Electrons at fillings 1/4, 3/8 and 4/5 of the n = 2 Landau level, in an inversion layer

Spin-polarized electrons on the infinite plane are confined to the n = 2 Landau level, with ν particles per flux quantum. Lengths are in magnetic lengths ℓ, and energies in e²/ℓ. The Coulomb law is averaged over a frozen Fang–Howard profile of density ∝ z² exp(−z/0.15). The pair potential v(r) has the transform v̂(k) = (2π/k)(8 + 1.35k + 0.0675k²)/(8(1 + 0.15k)³). The level's form factor is F = 1 − x + (1/8)x², with x = k². We bound ε, the least interaction energy per particle less the uniform mean field, in this projected model.

Bounds are rounded outwards: lower ones and their terms down, and upper ones (the trial states' energies) up. Gaps and percentages come from the printed numbers.

The guiding centres Rⱼ have a structure factor s = ⟨|Σⱼ exp(ik·Rⱼ)|²⟩/N ≥ 0, averaged over angles and without the mean density's peak. Write x = k² and [f] = ∫s f exp(−x/2) dx. A particle has on average aₘ = 2ν − 2(−1)ᵐ + [Lₘ] ≥ 0 partners of relative angular momentum m, with Laguerre's Lₘ(x). The statistics make aₘ = 0 for even m. Pairs of holes can't be negative in number either, so aₘ ≥ 8 − 4/ν for odd m. With U = (1 − x + (1/8)x²)² v̂/(4π), ε = ε₀ + [U]/2, where ε₀ = −½∫U exp(−x/2) dx = −0.31527, rounded down. Since s ≥ 0, any W ≤ U has [W] ≤ [U]. A certificate is a W whose moment the constraints bound from below. Interval arithmetic proves each inequality for all x > 0.

Those are the pair constraints. For three-fermion operators O, ⟨O†O + OO†⟩ ≥ 0 gives matrix conditions on the same unknowns. T2 is for a pair with odd m and a hole with angular momentum j about it, up to some m + j. Its diagonal is aₘ/4 + [ψ] ≥ 1, where ψ = 2(i!/(i + l)!) xˡ Lᵢ⁽ˡ⁾(x)² exp(−x/2), i = min(m, j) and l = |m − j|. T1 is for three particles, up to some total angular momentum, and starts with 3a₁ + a₃ ≥ 16 − 16/(3ν).

ν = 1/4. Use T2 for m = 3 and j = 2, with ψ = (2/3)x(3 − 3x + (1/2)x²)² exp(−x/2). The optimum with pair constraints alone violates it, with a₃/4 + [ψ] = 0.858.
W = 0.0509L₀ + 0.0197L₂ + 0.02035L₃ + 0.0374L₄ + 0.0085L₅ + 0.021ψ = 0.13685 − 0.29255x + 0.39015x²/2 − 0.25495x³/6 + 0.0799x⁴/24 − 0.0085x⁵/120 + 0.021ψ ≤ U

x | 0.5 | 1.2 | 2 | 4.1 | 6.9 | 10 | 15
U | 0.1657 | 0.0001 | 0.0623 | 0.1530 | 0.0003 | 0.9779 | 11.60
W | 0.0486 | 0.0001 | 0.0534 | 0.1526 | −0.0004 | 0.9345 | 11.56

So [W] = 0.1793 − 0.2737ν + 0.0151a₃ + 0.0085a₅ + 0.021(a₃/4 + [ψ] − 1), and ε ≥ −0.31527 + 0.05543 = −0.25984.

ν = 3/8. Use T2 for m = 1 and j = 1, with ψ = 2(1 − x)² exp(−x/2). The optimum with pair constraints alone violates it, with a₁/4 + [ψ] = 0.818.
W = 0.0255L₀ + 0.0115L₁ + 0.0141L₂ + 0.0263L₄ + 0.0056L₅ + 0.046ψ = 0.083 − 0.1729x + 0.2279x²/2 − 0.1612x³/6 + 0.0543x⁴/24 − 0.0056x⁵/120 + 0.046ψ ≤ U

x | 0.5 | 1.3 | 2 | 4 | 5.7 | 10 | 14.5
U | 0.1657 | 0.0026 | 0.0623 | 0.1560 | 0.0495 | 0.9779 | 9.761
W | 0.0397 | 0.0024 | 0.0466 | 0.1386 | 0.0492 | 0.8909 | 9.741

So [W] = 0.1436 − 0.166ν + 0.0056a₅ + 0.046(a₁/4 + [ψ] − 1), and ε ≥ −0.31527 + 0.04067 = −0.27460.

ν = 4/5. Use T2 for m = 3 and j = 2, with ψ = (2/3)x(3 − 3x + (1/2)x²)² exp(−x/2).
W = 0.0511L₀ + 0.02L₂ + 0.020325L₃ + 0.0374L₄ + 0.0087L₅ + 0.0205ψ = 0.137525 − 0.294075x + 0.392375x²/2 − 0.256925x³/6 + 0.0809x⁴/24 − 0.0087x⁵/120 + 0.0205ψ ≤ U

x | 0.5 | 1.2 | 2 | 4.1 | 6.9 | 10 | 15
U | 0.1657 | 0.0001 | 0.0623 | 0.1530 | 0.0003 | 0.9779 | 11.60
W | 0.0484 | 0.0001 | 0.0532 | 0.1528 | 0.0002 | 0.9402 | 11.51

So [W] = 0.03111 + 0.0152(a₃ − 3) + 0.0087(a₅ − 3) + 0.0205(a₃/4 + [ψ] − 1), and ε ≥ −0.31527 + 0.01555 = −0.29972.

Upper bounds come from Hartree–Fock states. Uniform occupation gives νε₀, and each density wave adds its direct energy less its exchange.

State | ν = 1/4 | ν = 3/8 | ν = 4/5
uniform occupation | −0.0788 | −0.1182 | −0.2522
stripes | −0.2202 (period 6.2) | −0.2438 (period 6.2) | −0.2884 (period 6.2)
triangular Wigner crystal | −0.2253 | −0.2290 | −0.2932 (of holes)
triangular crystal of 2-particle bubbles | −0.2362 | −0.2480 | −0.2910 (of holes)
triangular crystal of 3-particle bubbles | −0.2075 | −0.2487 | −0.2794 (of holes)
triangular crystal of 4-particle bubbles | −0.1648 | −0.2340 | –

Optimized lower bounds follow, first from the pair constraints up to a given m, and last with one group of them left out.

Constraints | ν = 1/4 | ν = 3/8 | ν = 4/5 | Time
s ≥ 0 alone | −0.3153 | −0.3153 | −0.3153 | –
m ≤ 1 | −0.3153 | −0.3153 | −0.3153 | 0.2 s
m ≤ 3 | −0.3153 | −0.3153 | −0.3153 | 0.2 s
m ≤ 5 | −0.2639 | −0.2787 | −0.3008 | 0.08 s
m ≤ 7 | −0.2586 | −0.2778 | −0.2990 | 0.2 s
m ≤ 11 | −0.2585 | −0.2772 | −0.2989 | 0.3 s
m ≤ 15 | −0.2584 | −0.2772 | −0.2989 | 0.3 s
m ≤ 19 | −0.2584 | −0.2771 | −0.2989 | 0.3 s
pairs and T1 to 15 | −0.2584 | −0.2752 | −0.2989 | 0.5 s
pairs and T2 to 4 | −0.2584 | −0.2728 | −0.2989 | 0.2 s
pairs and T2 to 10 | −0.2566 | −0.2703 | −0.2987 | 1 s
pairs and T1 to 15 and T2 to 16 | −0.2559 | −0.2678 | −0.2985 | 1.9 s
m ≤ 19 without the statistics' zeros | −0.2584 | −0.2775 | −0.2989 | –
m ≤ 19 without aₘ ≥ 0 | −0.2744 | −0.2812 | −0.2989 | –
m ≤ 19 without hole pairs | – | – | −0.3044 | –

With gaps relative to the best trial state's gain over uniform occupation:
At ν = 1/4, −0.2559 ≤ ε ≤ −0.2362 (13%); T1 and T2 close 11% of the gap that pairs leave.
At ν = 3/8, −0.2678 ≤ ε ≤ −0.2487 (15%); T1 and T2 close 33% of the gap that pairs leave.
At ν = 4/5, −0.2985 ≤ ε ≤ −0.2932 (13%); T1 and T2 close 7.0% of the gap that pairs leave.

The first amplitudes at the relaxations' optima are uncertified, and 0 means under 0.0005.

m | 1 | 3 | 5 | 7
pseudopotential Vₘ | 0.353 | 0.307 | 0.253 | 0.203
ν = 1/4: aₘ with pair constraints | 0.57 | 0 | 0 | 0
with T1 and T2 | 0.61 | 0 | 0 | 1.13
in the best trial state | 1.00 | 0.05 | 0.28 | 0.75
ν = 3/8: aₘ with pair constraints | 1.55 | 0 | 0 | 3.03
with T1 and T2 | 1.37 | 0.43 | 0.44 | 2.52
in the best trial state | 1.52 | 0.75 | 0.79 | 1.30
ν = 4/5: aₘ with pair constraints | 3.02 | 3.00 | 3.00 | 3.00
with T1 and T2 | 3.04 | 3.00 | 3.00 | 3.15
in the best trial state | 3.00 | 3.04 | 3.18 | 3.35